The best order of 8 unequal ions in a quartic well

8 classical particles move on the x axis: 2 of kind A (charge q = 3, trap energy 0.75x⁴), 3 of kind B (charge q = 4, trap energy x⁴), 2 of kind C (charge q = 6, trap energy 1.5x⁴) and 1 of kind D (charge q = 9, trap energy 2.25x⁴). A pair at distance r adds qq′/r. Find the order in the ground state, and enclose its energy E₀.

Bounds, including the cost of other orders, are rounded outwards (lower ones down, upper ones up), and the closest rival's energy down and its slack up. Percentages come from the printed bounds.

In a fixed order each pair energy is convex in x′ − x, so it lies above its tangent at trial positions, a constant force qq′/r². The particles then decouple. With G the net force on one from the others, minimizing qx⁴/4 − Gx gives E ≥ E_trial − Σ [qx⁴/4 − Gx + ¾(G⁴/q)^(1/3)] for that whole order. Take ACCBBBDA at −2.594, −1.903, −1.1, −0.37, 0.272, 0.911, 1.747, 2.567. For each later particle, a row gives the distance, the pair energy and the force on that particle.
A₁ | 0.691, 26.0492, 37.698 | 1.494, 12.0482, 8.064 | 2.224, 5.3957, 2.426 | 2.866, 4.187, 1.461 | 3.505, 3.4237, 0.977 | 4.341, 6.2198, 1.433 | 5.161, 1.7438, 0.338
C₂ | 0.803, 44.8319, 55.83 | 1.533, 15.6556, 10.212 | 2.175, 11.0345, 5.073 | 2.814, 8.5288, 3.031 | 3.65, 14.7945, 4.053 | 4.47, 4.0268, 0.901
C₃ | 0.73, 32.8767, 45.037 | 1.372, 17.4927, 12.75 | 2.011, 11.9344, 5.935 | 2.847, 18.9673, 6.662 | 3.667, 4.9086, 1.339
B₄ | 0.642, 24.9221, 38.819 | 1.281, 12.4902, 9.75 | 2.117, 17.0052, 8.033 | 2.937, 4.0858, 1.391
B₅ | 0.639, 25.0391, 39.185 | 1.475, 24.4068, 16.547 | 2.295, 5.2288, 2.278
B₆ | 0.836, 43.0622, 51.51 | 1.656, 7.2464, 4.376
D₇ | 0.82, 32.9268, 40.155
particle | G | qx³ | slack
A₁ | −52.397 | −52.364 | 9.1×10⁻⁶
C₂ | −41.402 | −41.349 | 2.1×10⁻⁵
C₃ | −7.829 | −7.986 | 0.00057
B₄ | −0.318 | −0.203 | 0.0036
B₅ | 0.093 | 0.08 | 8.5×10⁻⁵
B₆ | 2.992 | 3.024 | 5.2×10⁻⁵
D₇ | 48.083 | 47.987 | 5.6×10⁻⁵
A₈ | 50.778 | 50.746 | 8.8×10⁻⁶
The rows' pair energies sum to 59.0674 + 98.8721 + 86.1797 + 58.5033 + 54.6747 + 50.3086 + 32.9268, and the trap adds 110.0632. The minimum for ACCBBBDA is therefore in [550.5913, 550.5959].

trial for ACCBBBDA | lower | upper | gap/E₀
equal spacing 0.7 from −2.55, matched to the equilibrium | 431 | 557 | 23%
equilibrium rounded to 0.1 | 513 | 552 | 7.1%
equilibrium rounded to 0.01 | 550.45 | 550.60 | 0.027%
equilibrium rounded to 0.001 | 550.5913 | 550.5959 | 0.00084%

The closest rival, ACBCBBDA, taken at −2.595, −1.907, −1.205, −0.483, 0.263, 0.907, 1.746, 2.567, has the unbalanced forces −0.0673, 0.11, −0.1185, 0.1543, −0.1652, 0.1154, 0.0317, −0.058, so it can't go below its energy less its slack, 550.980 − 0.054 = 550.926. Certifying all 840 orders (up to reflection) at their equilibria, in interval arithmetic, took 1.6 s. The table has the lowest 14 and the highest two.
rank | order | spacings | E, at least
1 | ACCBBBDA | 0.69, 0.80, 0.73, 0.64, 0.64, 0.84, 0.82 | 550.5957
2 | ACBCBBDA | 0.69, 0.70, 0.72, 0.75, 0.64, 0.84, 0.82 | 550.980
3 | ACCBBADB | 0.69, 0.80, 0.73, 0.64, 0.58, 0.77, 0.86 | 551.109
4 | ADBBACCB | 0.82, 0.83, 0.64, 0.58, 0.67, 0.80, 0.73 | 551.141
5 | ACCABBDB | 0.69, 0.80, 0.66, 0.58, 0.64, 0.84, 0.86 | 551.151
6 | ADABBCCB | 0.82, 0.77, 0.58, 0.64, 0.73, 0.81, 0.73 | 551.167
7 | ABCCBBDA | 0.59, 0.70, 0.83, 0.75, 0.65, 0.84, 0.82 | 551.175
8 | ACCBABDB | 0.69, 0.80, 0.73, 0.58, 0.58, 0.84, 0.86 | 551.176
9 | ADBABCCB | 0.82, 0.83, 0.58, 0.58, 0.73, 0.81, 0.73 | 551.209
10 | ACBBCBDA | 0.69, 0.70, 0.62, 0.74, 0.75, 0.84, 0.82 | 551.218
11 | ACBBBCDA | 0.69, 0.70, 0.62, 0.64, 0.75, 0.95, 0.82 | 551.264
12 | ABCBCBDA | 0.59, 0.70, 0.72, 0.75, 0.75, 0.85, 0.82 | 551.273
13 | ABCBBCDA | 0.59, 0.70, 0.72, 0.65, 0.75, 0.96, 0.82 | 551.288
14 | ABDBBCCA | 0.60, 0.83, 0.87, 0.66, 0.74, 0.81, 0.69 | 551.292
839 | BAABDCBC | 0.56, 0.49, 0.55, 0.86, 1.00, 0.72, 0.72 | 557.30
840 | CAABDBBC | 0.64, 0.49, 0.56, 0.86, 0.86, 0.61, 0.71 | 557.52
The first equilibrium's energy is at most 550.5958. So 550.5957 ≤ E₀ ≤ 550.5958, and the ground state is ACCBBBDA. Any inequivalent order costs at least 0.38 more, about 0.069% of E₀.